Enclosing the natural occupation numbers of BiN

BiN has a bond of 1.90 Å, with z pointing from Bi to N. Ĥ is the Coulomb Hamiltonian of 10 electrons (20 more are frozen) in 9 orbitals: 5σ² 6σ² 7σ² 3π⁴ of Hartree–Fock (RHF) in def2-TZVP (whose core potential replaces a further 60 electrons, not counted in the labels), and the span of their 4 most occupied MP2 natural virtuals. Its rounded integrals define a finite-basis problem, not the continuum one. Energies are in mEh, with totals counted from E(RHF) = −267.902 Eh. The Fock levels are 5σ −1001, 6σ −667, 7σ −399, 3π −348, 4π 93, 8σ 356 and 9σ 843. Percentages are uncertified weights of vectors in excitations i → a of the RHF determinant (only the largest are listed).

ψ is the lowest of 1436 ¹A₁ states (in C₂v), and n₁ ≥ … ≥ n₉ are the eigenvalues of its spin-summed one-electron density matrix. Given sharp floors L under its energy and β under the next level, bound them from the energies E and occupations of trial states φ: Ritz vectors in the Hartree–Fock determinant's Krylov spaces. Bounds are rounded outwards. Widths are taken from the printed bounds; other table entries, intermediate steps and diagnostics use unrounded values.

As an exception, sums of occupations come from their rounded bounds. The margin (±) from Weyl's inequality is rounded up.

The second ¹A₁ level (93% 3π → 4π), rounded down, is β = 21. A verified Cholesky factorization of Ĥ − β plus a rank-one term proves that only ψ lies below it (this step needs the whole matrix, and is not timed below). A converged Temple bound gives L ≈ −180.177. By Eckart, the angle between φ and ψ has sin²θ ≤ (E − L)/(β − L). Half of any orbital's occupation is a probability, sin²α, and no measurement separates two states by more than their angle, so α moves by at most θ. By min–max this holds for each n_k.

Krylov 4 lies 7.7476 above L, so θ ≤ arcsin √(7.7476/201.177) ≈ 0.1976. Its n₆ = 0.0904 has α = 0.2142, so ψ's lies between 2 sin²(0.2142 − θ) and 2 sin²(0.2142 + θ), in [0.0005, 0.3204]. Its n₅ = 1.9155 has α = 1.3637, so ψ's lies between 2 sin²(1.3637 − θ) and 2 sin²(1.3637 + θ), in [1.690, 2]. Weyl's inequality with the trace distance gives only n₆ = 0.0904 ± 0.393, which does not even prove it positive. The last column divides by the uncertified true n₆ = 0.131.
φ | dimension | ms to find φ | E − L | θ ≤ | true θ (uncertified) | n₅ of φ | of ψ | n₆ of φ | of ψ | width/n₆
RHF | 1 | <0.1 | 180 | 1.25 | 0.40 | 2 | [0.208, 2] | 0 | [0, 1.792] | 14
Krylov 2 | 2 | 1 | 43.8 | 0.486 | 0.24 | 1.9657 | [1.330, 2] | 0.0366 | [0, 0.678] | 5.2
Krylov 4 | 4 | 3 | 7.75 | 0.198 | 0.13 | 1.9155 | [1.690, 2] | 0.0904 | [0.0005, 0.3204] | 2.4
Krylov 6 | 6 | 4 | 2.17 | 0.105 | 0.075 | 1.8910 | [1.777, 1.966] | 0.1150 | [0.037, 0.231] | 1.5
Krylov 8 | 8 | 6 | 0.594 | 0.0544 | 0.036 | 1.8794 | [1.822, 1.926] | 0.1259 | [0.078, 0.184] | 0.81
Krylov 12 | 12 | 8 | 0.0186 | 0.00963 | 0.0052 | 1.8746 | [1.865, 1.884] | 0.1305 | [0.121, 0.141] | 0.15
Krylov 16 | 16 | 11 | 0.000398 | 0.00141 | 0.00077 | 1.8744 | [1.8729, 1.8758] | 0.1306 | [0.1292, 0.1321] | 0.022

With Krylov 16's θ ≤ 0.00141:
occupation | φ's natural orbital | in φ | α | in ψ
n₁ | 49% 6σ | 1.9958 | 1.5248 | [1.99550, 1.99603]
n₂ | 50% 6σ | 1.9813 | 1.4739 | [1.9807, 1.9819]
n₃ | 92% 7σ | 1.9475 | 1.4080 | [1.9465, 1.9484]
n₄, n₅ | 100% 3π | 1.8744 | 1.3175 | [1.8729, 1.8758]
n₆, n₇ | 100% 4π | 0.1306 | 0.2584 | [0.1292, 0.1321]
n₈ | 98% 8σ | 0.0536 | 0.1644 | [0.0526, 0.0546]
n₉ | 98% 9σ | 0.0119 | 0.0771 | [0.01144, 0.01231]

The weak occupations, from n₆ on, add up to [0.3224, 0.3312], while 10 less the others gives [0.3220, 0.3315]. Between 0.02 and 1.98, a common rule for choosing active orbitals, lie n₃ to n₈, and provably no others. Lowering L by 0.1 would widen n₆ to [0.109, 0.154], by 1 to [0.069, 0.209] and by 10 to [0.003, 0.423].

Varying Bi–N, with new orbitals, Krylov 16 gives:
Bi–N | E − L | β − L | θ ≤ | n₅ of φ | of ψ | n₆ of φ | of ψ
1.70 Å | 3.71×10⁻⁵ | 254 | 0.000383 | 1.9116 (3π) | [1.91133, 1.91197] | 0.0930 (4π) | [0.09265, 0.09330]
1.90 Å | 0.000398 | 201 | 0.00141 | 1.8744 (3π) | [1.8729, 1.8758] | 0.1306 (4π) | [0.1292, 0.1321]
2.20 Å | 0.0105 | 150 | 0.00838 | 1.7749 (3π) | [1.764, 1.786] | 0.2297 (4π) | [0.219, 0.241]
2.60 Å | 0.307 | 112 | 0.0523 | 1.5116 (3π) | [1.419, 1.599] | 0.4910 (4π) | [0.403, 0.584]
3.00 Å | 1.08 | 90 | 0.110 | 1.3210 (3π) | [1.106, 1.520] | 0.6833 (4π) | [0.484, 0.898]

So n₆ rises at each step up to 2.60 Å.